Casimir bounds for Fe₈ as a butterfly with four outer sites

All 8 sites are Fe³⁺ (s = 5/2). H = Σ J Sᵢ·Sⱼ over 13 bonds (model values, cm⁻¹):
J = 100 on 1–3, 1–4, 2–3, 2–4
J = 30 on 3–5, 3–7, 4–6, 4–8
J = 20 on 1–5, 1–6, 2–7, 2–8
J = 10 on 1–2
Bound E₀, the lowest of its 1,679,616 energies, by splitting H into solvable pieces.

Bounds are rounded outwards (lower ones down, upper ones up). Gaps, the slack and its shares come from the printed numbers.

If H is a sum of pieces, E₀ is at least the sum of their lowest eigenvalues. S(A) sums the spins on the sites A, so S(A)² = Σ s(s+1) + 2Σ Sᵢ·Sⱼ. Two such spins of sizes a and b, coupled to c (written a ⊗ b → c), have S(A)·S(B) = [c(c+1) − a(a+1) − b(b+1)]/2. Images are under the 4 symmetries generated by (3 4)(5 6)(7 8) and (1 2)(5 7)(6 8).

Minimizing each bond, E₀ ≥ −10×(5/2)×(5/2 + 1) − 4×100×(5/2)×(5/2 + 1) − 4×20×(5/2)×(5/2 + 1) − 4×30×(5/2)×(5/2 + 1) = −5337.5. That would need S₁·S(2…6) = −5×8.75 = −43.75, below its minimum −33.75.

A star is a site with some of its neighbours. A linear program shares the couplings among stars:
  2.5 S₁·S(2,3,4,5) ≥ −2.5×(5/2)×(10 + 1) = −68.75; likewise S₁·S(2,3,4,6), S₂·S(1,3,4,7) and S₂·S(1,3,4,8)
  17.5 S₁·S(3,4,5) ≥ −17.5×(5/2)×(15/2 + 1) = −371.875; likewise S₁·S(3,4,6), S₂·S(3,4,7) and S₂·S(3,4,8)
  30 S₃·S(1,2,5) ≥ −30×(5/2)×(15/2 + 1) = −637.5; likewise S₃·S(1,2,7), S₄·S(1,2,6) and S₄·S(1,2,8)
Pairs in several pieces get their full J: 4×2.5 = 10 on 1–2; 2×30 + 2×17.5 + 2×2.5 = 100 on 1–3; 17.5 + 2.5 = 20 on 1–5 (and pairs equivalent by symmetry). So E₀ ≥ −4×68.75 − 4×371.875 − 4×637.5 = −4312.5. No weights do better: ⟨Sᵢ·Sⱼ⟩ = −6.25 on 1–2, 1–5, 1–6, 2–7, 2–8, 3–5, 3–7, 4–6, 4–8; −7.5 on 1–3, 1–4, 2–3, 2–4 obeys all such inequalities at this energy. But it makes S(1,2,3)² = 26.25 + 2×(−6.25 − 2×7.5) = −16.25, below its minimum 0.75.

Adding triangles:
  10 S₃·S(1,2,5,7) ≥ −10×(5/2)×(10 + 1) = −275; likewise S₄·S(1,2,6,8)
  65 S₁·S(3,4) ≥ −65×(5/2)×(5 + 1) = −975; likewise S₂·S(3,4)
  2.5 S(1,2,3)² ≥ 2.5×(1/2)×(3/2) = 1.875; likewise S(1,2,4)²
  10 S(1,3,5)² ≥ 10×(1/2)×(3/2) = 7.5; likewise S(1,4,6)², S(2,3,7)² and S(2,4,8)²
Pairs in several pieces get their full J: 2×5 = 10 on 1–2; 65 + 20 + 10 + 5 = 100 on 1–3; 20 + 10 = 30 on 3–5 (and pairs equivalent by symmetry). Subtract the squares' s(s+1) terms, 135×8.75 = 1181.25. So E₀ ≥ −2×275 − 2×975 + 2×1.875 + 4×7.5 − 1181.25 = −3647.5. Bicliques such as S(1,2)·S(3,4) gain nothing.

S(A)², S(B)² and S(A)·S(B) commute, so mixed pieces are solvable too, bonded or not:
  4 S(1,2,3,4)·S(5,6,7,8) + 21.5 S(1,2,3,4)² is least at 1 ⊗ 10 → 9: 4×(−11) + 21.5×2 = −1
  26 S₃·S(1,2,5) + 5 S(1,2,5)² is least at 5/2 ⊗ 13/2 → 4: 26×(−18.75) + 5×48.75 = −243.75 [4 images]
  −10 S₁·S(2,7) + 3 S(2,7)² is least at 5/2 ⊗ 4 → 13/2: −10×10 + 3×20 = −40 [4 images]
  −4 S₅·S(2,4) + 2.5 S(2,4)² is least at 5/2 ⊗ 2 → 9/2: −4×5 + 2.5×6 = −5 [4 images]
  −33 S₁·S₂ ≥ −33×(5/2)×(5/2) = −206.25
  −43 S₃·S₄ ≥ −43×(5/2)×(5/2) = −268.75
Pairs in several pieces get their full J: 43 + 4×10 − 4×10 − 33 = 10 on 1–2; 43 + 2×26 + 5 = 100 on 1–3; 10 + 6 + 4 = 20 on 1–5; 10 + 4 − 4 − 10 = 0 on 1–7; 43 − 43 = 0 on 3–4; 26 + 4 = 30 on 3–5; 4 − 4 = 0 on 3–6 (and pairs equivalent by symmetry). Subtract the squares' s(s+1) terms, 190×8.75 = 1662.5. So E₀ ≥ −1 − 4×243.75 − 4×40 − 4×5 − 206.25 − 268.75 − 1662.5 = −3293.5.

Any state's mean energy bounds E₀ from above. A collinear state with 3, 4 down frustrates 1–2, 1–5, 1–6, 2–7, 2–8 and gives −4×625 − 4×187.5 + 62.5 + 4×125 = −2687.5. In a coupled state Sᵢ acts as gᵢS(A) (projection theorem), with g = 1 at first. Joining A to B adds the energy K times the product S(A)·S(B), where K = Σ J gᵢgⱼ over the bonds between them:
  Align S(1,2) to 5: g = 1/2, inner bonds 10×6.25 = 62.5.
  Align S(3,4) to 5: g = 1/2.
  Align S(5,6,7,8) to 10: g = 1/4.
  S(1,2) with S(3,4), 5 ⊗ 5 → 1: product (2 − 30 − 30)/2 = −29, K = 4×100×(1/2)×(1/2) = 100, energy −2900; g scales by 1/2 and 1/2.
  S(1,2,3,4) with S(5,6,7,8), 1 ⊗ 10 → 9: product (90 − 2 − 110)/2 = −11, K = 4×20×(1/4)×(1/4) + 4×30×(1/4)×(1/4) = 12.5, energy −137.5.
So E₀ ≤ 62.5 − 2900 − 137.5 = −2975, with S = 9.

method | certified E₀ | relative gap to −3101.6
13 bonds | ≥ −5337.5 | 72%
+ 78 stars | ≥ −4312.5 | 39%
+ 6 triangles | ≥ −3647.5 | 18%
+ 5 bicliques | ≥ −3647.5 | 18%
15 pieces as above | ≥ −3293.5 | 6.2%
best mixed pieces found (0.1 s) | ≥ −3291.7 | 6.1%
SDP, ⟨O†O⟩ ≥ 0 for O linear in the spins (10 moments, <0.1 s) | ≥ −3762.6 | 21%
SDP, O quadratic (128 moments, 0.3 s) | ≥ −3108.0 | 0.21%
collinear | ≤ −2687.5 | 13%
coupled | ≤ −2975.0 | 4.1%
matrix-product state (80 multiplets kept, S = 10, 3 s) | ≤ −3101.6 | 0

Uncertified ⟨Sᵢ·Sⱼ⟩, averaged over images, in the matrix-product state (coupled state in brackets): 6.25 (6.25) on 1–2, −7.31 (−7.25) on 1–3, 5.13 (−0.69) on 1–5, −5.42 (−0.69) on 3–5. The last split's slack, −3101.6 + 3293.5 = 191.9, divides among its pieces by how far their means in that state (from unrounded correlations) exceed their minima:
piece | mean | minimum | share with images
26 S₃·S(1,2,5) + 5 S(1,2,5)² | −224.7 | −243.75 | 40%
−4 S₅·S(2,4) + 2.5 S(2,4)² | 6.5 | −5 | 24%
−10 S₁·S(2,7) + 3 S(2,7)² | −30.5 | −40 | 20%
4 S(1,2,3,4)·S(5,6,7,8) + 21.5 S(1,2,3,4)² | 26.5 | −1 | 14%
−43 S₃·S₄ | −264.6 | −268.75 | 2%
−33 S₁·S₂ | −206.23 | −206.25 | <0.5%